Stability against breakup of a biexciton with hole masses 1.5 and 1 and electron mass 3 in a plane

Four point charges move in a continuous plane, with H = Σ pᵢ²/2mᵢ + Σᵢ<ⱼ qᵢqⱼ/rᵢⱼ and ħ = 1. Particles 1 to 4 have charges −1, −1, +1, +1 and masses 3, 3, 1.5, 1. E is the bottom of the spectrum, at zero total momentum, with identical particles symmetric in space. Labels such as 13 name groups of particles. Is there a bound state, and by how much?

All bounds are rounded outwards (lower ones down, upper ones up), with T and the required −V rounded up. Percentages come from the printed numbers and, except the first trial function's, are rounded down.

By the HVZ theorem the continuum starts at the lowest breakup into two fragments. A trial energy proves binding only against lower bounds on those. A fragment with no attraction counts as 0, and a pair with attraction −g/r and ν = 1/mᵢ + 1/mⱼ has −2g²/ν. Triples are bounded below by a verified local energy (Barta) or by their pairs. Upper bounds come from Gaussians or from their own breakups. Rounded outwards:
13, 23: g = 1, ν = 1, energy −2
14, 24: g = 1, ν = 4/3, energy −1.5
123: [−2.2959, −2.2772], at least 13% below its pair 13
124: [−1.7412, −1.7306], at least 15% below its pair 14
134, 234: [−2.0496, −2.0384], at least 1.9% below its pair 13

The breakups, up to symmetry, are:
fragments | their charges | energy
13 + 24 | 0, 0 | −3.5
123 + 4 | −1, +1 | [−2.2959, −2.2772]
134 + 2 | +1, −1 | [−2.0496, −2.0384]
124 + 3 | −1, +1 | [−1.7412, −1.7306]
12 + 34 | −2, +2 | 0
The lowest is 13 + 24.

A first trial function is exp(−Σ aᵢⱼrᵢⱼ²), with a₁₃ = a₂₃ = 0.70, a₁₄ = a₂₄ = 0.36 and the rest zero. Its kinetic energy is Σaν ≈ (2 × 0.70 × 1 + 2 × 0.36 × 4/3) ≈ 2.36. Each ⟨1/r⟩ is √(2π/Ω), where Ω is the pair's resistance in a network of conductances aᵢⱼ: Ω₁₂ = 1.887, Ω₁₃ = Ω₂₃ = 1.186, Ω₁₄ = Ω₂₄ = 1.861, Ω₃₄ = 2.103. The potential energy is 1.825 − 2 × 2.302 − 2 × 1.837 + 1.729 ≈ −4.72. The total, about −2.36, is 33% short of −3.5000.

Sums of such Gaussians, symmetrized and with every aᵢⱼ locally optimized as a random search adds terms, under a growing cap on their widths, give in ball arithmetic the upper bounds U. Margins are relative, and rounded down.
Gaussians | U | margin below −3.5000 | seconds
1 | −2.83 | −19.2% | 0.03
3 | −3.48 | −0.572% | 0.08
8 | −3.77 | 7.71% | 0.3
20 | −3.8578 | 10.2% | 0.9
60 | −3.8760 | 10.7% | 2.5
200 | −3.8775 | 10.7% | 11

U first passes −3.5000 with eight Gaussians. The system is bound, by at least 0.377. A separate splitting of H into triples gives E ≥ −4.576, so the binding energy is at most 1.08.

In the last trial state (⟨1/r⟩ is rounded so as to raise the energy, and ⟨r⟩ is uncertified):
pairs | qᵢqⱼ | ⟨1/r⟩ | ⟨r⟩ | ⟨r⟩ of the pair alone
12 | +1 | 1.5763 | 0.934 | –
13, 23 | −1 | 3.0192 | 0.706 | 0.500
14, 24 | −1 | 2.4012 | 0.834 | 0.667
34 | +1 | 1.5098 | 1.04 | –
Its potential energy is thus V ≤ −7.7547, and its kinetic energy is found to be T ≤ 1.8618/m₁ + 1.8618/m₂ + 2.1408/m₃ + 1.2092/m₄. For other masses the same state, best dilated, gives E ≤ −V²/(4T). That proves binding if it's below each breakup whose fragments don't have opposite charges, since a 1/r tail binds any that do. For example:
change | T | E ≤ | those breakups ≥ | verdict
m₁ × 0.8 | 4.0328 | −3.727 | −3.412 (14 + 23) | bound
m₁ × 1.25 | 3.7535 | −4.005 | −3.643 (13 + 24) | bound
m₃ × 0.8 | 4.2344 | −3.550 | −3.215 (13 + 24) | bound
m₃ × 1.25 | 3.5922 | −4.185 | −3.808 (13 + 24) | bound
m₄ × 0.8 | 4.1799 | −3.596 | −3.264 (13 + 24) | bound
m₄ × 1.25 | 3.6358 | −4.134 | −3.765 (13 + 24) | bound
m₁ and m₂ × 0.8 | 4.1879 | −3.589 | −3.258 (13 + 24) | bound
m₁ and m₂ × 1.25 | 3.6294 | −4.142 | −3.722 (13 + 24) | bound
At the original masses it's enough that −V ≥ 7.3680 > √(4 × 3.8776 × 3.5000). The repulsions add up to at most 3.087 and can only raise thresholds, so they could all be 12% stronger.